A one-dimensional cluster A₂BC with contact forces

The real line holds two bosons A of mass 2, one particle B of mass 5 and one particle C of mass 2. H = Σpᵢ²/2mᵢ + Σgᵢⱼδ(xᵢ − xⱼ) over six pairs (ħ = 1), where g(AA) = −2, g(AB) = −1, g(AC) = −2 and g(BC) = 0. Is A₂BC stable, and where is the bottom E of its spectrum?

Decimal bounds, including those on the margin of stability, are rounded outwards (lower ones down, upper ones up). Percentages come from the printed bounds.

A pair of reduced mass μ has the cusp exp(−κ|x|), with κ = −μg: κ(AA) = 2 × 1 = 2, κ(AB) = 1 × 10/7 = 10/7, κ(AC) = 2 × 1 = 2 and κ(BC) = 0 × 10/7 = 0. So A₂ is bound at −½ × 2 × 2 = −2, AB is bound at −½ × 10/7 × 1 = −5/7 and AC is bound at −½ × 2 × 2 = −2.

Hall–Post: the internal kinetic energy is the sum of the pairs' relative ones with weights (mᵢ + mⱼ)/11, and each weight divides that pair's energy. That gives E ≥ −2/(4/11) − 2 × (5/7)/(7/11) − 2 × 2/(4/11) = −1837/98 ≥ −18.7449.

Barta: E is at least the least Hψ/ψ of any positive ψ. The product ψ of the six cusps cancels every δ, and decays in each gap at the rate a = Σκ of the pairs spanning it. With vᵢ = −∂ᵢ ln ψ/mᵢ, the six orderings up to reflection have
ordering | a | v | Hψ/ψ = −Σ½mv² | probability
AABC | 38/7, 48/7, 4 | −19/7, −5/7, 4/7, 2 | −361/49 − 25/49 − 40/49 − 4 = −622/49 | 0.1141
AACB | 38/7, 48/7, 20/7 | −19/7, −5/7, 2, 4/7 | −361/49 − 25/49 − 4 − 40/49 = −622/49 | 0.1598
ABAC | 38/7, 38/7, 4 | −19/7, 0, 5/7, 2 | −361/49 − 25/49 − 4 = −582/49 | 0.1442
ABCA | 38/7, 38/7, 38/7 | −19/7, 0, 0, 19/7 | −361/49 − 361/49 = −722/49 | 0.1062
ACAB | 38/7, 38/7, 20/7 | −19/7, 0, 9/7, 4/7 | −361/49 − 81/49 − 40/49 = −482/49 | 0.2018
BAAC | 20/7, 38/7, 4 | −4/7, −9/7, 5/7, 2 | −40/49 − 81/49 − 25/49 − 4 = −342/49 | 0.2739
The least value, in ABCA, proves E ≥ −722/49 ≥ −14.7347. The probabilities go as 1/Πa, and averaging with their unrounded values gives E ≤ −49134/4613 ≤ −10.6512.

The v need not be a gradient. Squaring ∂ᵢ + mᵢvᵢ proves E ≥ −max Σ½mv² whenever the separation speeds of two neighbours, before and after their exchange, add up to at least −2g: 4 for AA, 2 for AB, 4 for AC and 0 for BC. The optimum rounds to this, with v reversed and negated in mirror images.
ordering | v | Σ½mv²
AABC | −2.61, −0.61, 0.6, 1.72 | 11.0426
AACB | −2.61, −0.61, 1.72, 0.6 | 11.0426
ABAC | −2.4, −0.17, 0.62, 2.2 | 11.05665
ABCA | −2.31, −0.03, −0.03, 2.39 | 11.05135
ACAB | −2.76, −0.53, 1.14, 0.86 | 11.0471
BAAC | −0.92, −1.15, 0.85, 2.62 | 11.0254
In BAAC, for instance, BA has −0.23 + 2.23 = 2 with ABAC, AA has 2 × 2 = 4 and AC has 1.77 + 2.23 = 4 with BACA. Hence E ≥ −11.05665.

For an upper bound, let the rate in a gap depend freely on the two groups that it separates: a = 5.2 for A–ABC, 3.7 for B–A₂C, 4.4 for C–A₂B, 6.7 for A₂–BC and 5.9 for AB–AC.
ordering | probability | v | Σ½mv² | contacts Σga
AABC | 0.1383 | −2.6, −0.75, 0.46, 2.2 | 12.69 | −10.4 − 6.7 = −17.1
AACB | 0.1644 | −2.6, −0.75, 1.5, 0.74 | 10.94 | −10.4 − 13.4 = −23.8
ABAC | 0.1570 | −2.6, −0.14, 0.75, 2.2 | 12.21 | −5.2 − 5.9 − 8.8 = −19.9
ABCA | 0.1329 | −2.6, −0.14, 0.35, 2.6 | 13.69 | −5.2 − 10.4 = −15.6
ACAB | 0.1867 | −2.6, −0.35, 1.1, 0.74 | 9.462 | −10.4 − 11.8 − 3.7 = −25.9
BAAC | 0.2207 | −0.74, −1.1, 0.75, 2.2 | 7.982 | −3.7 − 11.8 − 8.8 = −24.3
The unrounded entries give E ≤ −10.8554, and sums of 3, 8 and 24 such functions, with identical particles told apart and then symmetrized, give −10.8834, −10.9224 and −10.9315 (1.1 s).

Against E ≤ −10.9315, relative gaps are 71% for Hall–Post, 35% for Barta and 1.0% for the unrounded v, whose bound is −11.0441 (20 ms). Uncertified, the optimum's multipliers (and the trial state) give probability 0.178 (0.203) to BAAC, 0.169 (0.182) to ACAB and 0.172 (0.166) to ABAC, the trial state's three likeliest orderings, while ⟨δ⟩ is 2.92 (2.89) for AA, 2.52 (2.46) for AB, 2.80 (2.79) for AC and 1.78 (1.92) for BC.

The same bound on the fragments gives thresholds of −8 for B + A₂C, at least −4.5001 for C + A₂B, at least −2.9552 for A + ABC, −19/7 for AB + AC and −2 for A₂ + BC. So A₂BC is stable, by at least 2.9315 and at most 3.0441, against B + A₂C.